The dipole moment μ_y of 1H-tetrazole from energy bounds alone

1H-Tetrazole, CH₂N₄, is the planar ring NH–N–N–N–CH, numbered 1 to 5 in that order. The ring atoms lie on a circle in the yz plane, with z pointing from its centre to N1 and numbers increasing from +z towards +y, and outside bonds are radial. It has N1–N2 = 1.33, N2–N3 = 1.29, N3–N4 = 1.36, N4–C5 = 1.31, C5–N1 = 1.36, N–H = 1.01 and C–H = 1.09 Å. Ĥ is the Coulomb Hamiltonian of 6 π electrons (30 more are frozen) in 5 orbitals: π₁² π₂² π₃² of Hartree–Fock (RHF) in cc-pVDZ, and the 2 virtual π combinations closest to the STO-3G space. Its rounded integrals define a finite-basis problem, not the continuum one. Energies are in mEh, with totals counted from E(RHF) = −256.773 Eh. The Fock levels are π₁ −675 (35% on N1), π₂ −454 (43% on N1), π₃ −413 (34% each on C5 and N2), π₄ 208 (39% on N2) and π₅ 269 (40% on N4). Percentages are uncertified weights of orbitals on atoms and, below, of vectors in excitations i → a of the RHF determinant (only the largest are listed).

ψ is the lowest of 50 ¹A′ states (in Cs), and A is the dipole moment μ_y, Σqy over all charges q, about the centre of nuclear charge (in D). Operators are projected on these states. Enclose ⟨A⟩ in ψ from the concavity of the lowest energy of Ĥ + λA, using a sharp floor under the second level and these trial states, found anew at each λ in fixed orbitals: Ritz vectors in the Hartree–Fock determinant's Krylov spaces. Bounds are rounded outwards. Widths are taken from the printed bounds; other table entries, intermediate steps and diagnostics use unrounded values.

As exceptions, the worked example's bounds on ⟨A⟩, its δ, each λ* and ratios quoted in the text come from the printed numbers. The Ritz bound U is rounded up, and Temple's L down.

Shell by shell, RHF gives −1.2102 (frozen electrons) − 2×0.7648 (π₁) − 2×0.2106 (π₂) + 2×0.2573 (π₃) ≈ −2.65. A's spectrum lies between A₋ = −18.9 and A₊ = 15.1. With ψ as a trial state, the lowest ¹A′ level of Ĥ + λ(A + 2.6) obeys E₀(λ) ≤ E₀(0) + λ(⟨A⟩ + 2.6). So ⟨A⟩ is enclosed by a Ritz bound U ≥ E₀(0) and Temple's L = E − σ²/(β − E) ≤ E₀(±λ), where E and σ are a trial state's mean energy and spread. β is the second level (at λ = 0, 35% π₂ → π₄) rounded down, and is proved by an untimed Cholesky factorization after lifting the lowest state. λ is in mEh per D.

Krylov 4 (4 functions) has U = −61.248. At λ = 5, L = −61.9349 − 12.396²/(251 + 61.9349) ≈ −62.426, so ⟨A⟩ ≥ −2.6 + (−62.426 + 61.248)/5 ≈ −2.84. At λ = −5, L = −62.2882 − 13.132²/(257 + 62.2882) ≈ −62.829, so ⟨A⟩ ≤ −2.6 + (−61.248 + 62.829)/5 ≈ −2.28.
λ | E | σ | β | L | ⟨A⟩
−20 | −75.685 | 21.3 | 231 | −77.172 | ≤ −1.80
−10 | −65.040 | 15.3 | 253 | −65.773 | ≤ −2.14
−5 | −62.288 | 13.1 | 257 | −62.829 | ≤ −2.28
−2 | −61.458 | 12.3 | 257 | −61.933 | ≤ −2.25
−1 | −61.319 | 12.1 | 257 | −61.780 | ≤ −2.06
0 | −61.249 | 12.0 | 256 | −61.701 | –
1 | −61.247 | 11.9 | 255 | −61.697 | ≥ −3.05
2 | −61.315 | 11.9 | 255 | −61.765 | ≥ −2.86
5 | −61.935 | 12.4 | 251 | −62.426 | ≥ −2.84
10 | −64.378 | 14.7 | 242 | −65.089 | ≥ −2.99
20 | −74.786 | 24.4 | 215 | −76.841 | ≥ −3.38

Summed over excited states, the uncertified curvature −E₀″(0) is χ = 2×0.644²/318 (35% π₂ → π₄) + 2×1.13²/388 (49% π₃ → π₄) + 2×1.93²/438 (33% π₂ → π₄) + 2×3.12²/470 (58% π₂ → π₅) + … ≈ 0.0706. If the uncertainty δ = U − L(0) = 0.453 and χ stayed constant, ±λ would give a width of 2δ/λ + χλ, which is least, 0.51, at λ* = √(0.906/0.0706) ≈ 3.6. Of the actual 0.56, rounding aside, about 64% comes from curvature, 26% from the errors of L and the rest from the error of U. Upper bounds E cannot replace L: doing so at λ = ±0.1 would claim [−2.5675, −2.5606], and miss the true −2.5589.

For each trial space, trying round λ in a range set by λ*, the excitation gap and A's spread, and with the width in units of 0.0876, the distance from RHF's −2.6465 to the uncertified true −2.5589:
trial | dimension | ms each | δ | λ* | best λ tried | lower | upper | width
RHF | 1 | <0.1 | 210 | 77 | ±20 | −18 | 11 | 330
Krylov 2 | 2 | 0.1 | 20 | 24 | ±20 | −4.8 | −0.4 | 50
Krylov 4 | 4 | 0.3 | 0.45 | 3.6 | ±5 | −2.84 | −2.28 | 6.4
Krylov 6 | 6 | 0.4 | 0.020 | 0.75 | ±1 | −2.62 | −2.50 | 1.4
Krylov 8 | 8 | 0.6 | 0.00068 | 0.14 | ±0.1 | −2.570 | −2.548 | 0.25

From Krylov 4 to Krylov 8, δ shrinks 660-fold and the width 25-fold. The RHF value, −2.6465, is first excluded by Krylov 6, and Krylov 8 proves that correlation in this space raises ⟨A⟩ by 0.076 to 0.099 D. ⟨A⟩ is negative, as Krylov 2 is the first to prove. Of the uncertified shift, 0.0876, changes of occupation (chiefly π₁ −0.028, π₂ −0.041, π₃ −0.073, π₄ +0.079 and π₅ +0.062) supply −0.0142. The other 0.1018 is off-diagonal, A_pq times the density matrix, with its largest terms from π₃–π₄ (2×2.52×0.0143 ≈ 0.072), π₁–π₃ (2×3.52×0.00728 ≈ 0.051) and π₄–π₅ (2×2.76×(−0.00770) ≈ −0.043).